Gap of a frustration-free condensate with 3 modes

N bosons with annihilators a, b, c have the Hamiltonian H/N, where H = B₁†B₁ + 2B₂†B₂ + B₃†B₃ + 3B₄†B₄ + B₅†B₅ and
B₁ = a² − ab
B₂ = 2ab − ac
B₃ = ac − 2b²
B₄ = ac − bc
B₅ = 2ac − c²
Bound the least nonzero level Δ as N → ∞.

All bounds are rounded outwards (lower ones down, upper ones up). The percentage width comes from the printed bounds.

H is a sum of positive terms hᵢⱼ, one for each pair of particles. On monomials in the creation operators it acts by differentiation, and is an integer matrix. Two particles: H = [[2,−1,0,0,0,0], [−2,9,−4,0,0,0], [0,−4,10,−4,−3,−4], [0,0,−2,8,0,0], [0,0,−3,0,3,0], [0,0,−2,0,0,2]] on a²,ab,ac,b²,bc,c². So a pair term has norm at most 15.142.

Upper bounds. A condensate φ on which every B vanishes has zero energy. Move one boson to an eigenvector of the weighted sum of ∇B∇Bᵀ/|φ|². That state is an eigenstate of H/N up to an error of order 1/√N, so each nonzero eigenvalue x is at least Δ. For example, by amplitudes a:b:c,
1:1:2 has [[33,−21,−6], [−21,37,−8], [−6,−8,7]]/6, x(6x² − 77x + 195) = 0, so Δ ≤ (77 − √1249)/12 ≤ 3.4716.

Lower bounds. H² sums products of pair terms that coincide (≥ 0), share one particle (T) or are disjoint (R ≥ 0). If T + tR ≥ κH for n particles and some fixed t, averaging over the n-subsets of N particles gives T + tR(n − 3)/(N − 3) ≥ κH(N − 2)/(n − 2). For large N the left side is at most H², so Δ ≥ κ/(n − 2). For n = 3, κ is the least generalized eigenvalue away from the zero mode. On the class of connected states on which H acts:
a³,a²b,a²c,ab²,abc,ac²,b³,b²c,bc²,c³: H = [[6,−2,0,0,0,0,0,0,0,0], [−6,20,−8,−2,0,0,0,0,0,0], [0,−8,22,−4,−4,−4,0,0,0,0], [0,−2,−4,26,−4,0,0,0,0,0], [0,0,−8,−8,22,−8,−12,−6,−4,0], [0,0,−4,0,−4,22,0,−4,−6,−12], [0,0,0,0,−2,0,24,0,0,0], [0,0,0,0,−3,−4,0,14,0,0], [0,0,0,0,−2,−6,0,0,8,0], [0,0,0,0,0,−4,0,0,0,6]], T = [[30,−30,8,4,0,0,0,0,0,0], [−90,276,−176,−54,24,16,0,0,0,0], [24,−176,324,−72,−94,−104,48,40,40,48], [12,−54,−72,458,−106,40,0,0,0,0], [0,48,−188,−212,372,−132,−336,−122,−48,48], [0,16,−104,40,−66,338,48,−48,−86,−192], [0,0,16,0,−56,16,384,0,0,0], [0,0,40,0,−61,−48,0,122,12,24], [0,0,40,0,−24,−86,0,12,60,36], [0,0,16,0,8,−64,0,8,12,48]], κ = 2.282
So Δ ≥ 2.28.

Lower bounds on Δ as n grows. Knabe's version uses only the n-particle gap ε and the pair term's norm, and the other columns are κ/(n − 2):
n | largest matrix | gap ε of H ≥ | Knabe (ε − 15.142)/(n − 2) | t = 0 | t = 1 | t = 100 | seconds
3 | 10 | 4.807 | none | 2.28 | 2.28 | 2.28 | 0.02
4 | 15 | 8.94 | none | 2.44 | 2.69 | 3.439 | 0.02
5 | 21 | 13 | none | 2.56 | 2.93 | 3.457 | 0.03
7 | 36 | 20.2 | 1.0116 | 2.70 | 3.15 | 3.4648 | 0.03
10 | 66 | 30.71 | 1.946 | 2.80 | 3.27 | 3.4677 | 0.04
15 | 136 | 48.12 | 2.53 | 2.87 | 3.35 | 3.4693 | 0.1
25 | 351 | 82.86 | 2.94 | 2.90 | 3.405 | 3.4703 | 0.7

So 3.4703 ≤ Δ ≤ 3.4716, a width of 0.037% of the upper bound. A worst state (uncertified) at n = 25, t = 100 has mean composition 18:17:65%, against 17:17:67% (100% in all before rounding) for the best condensate above.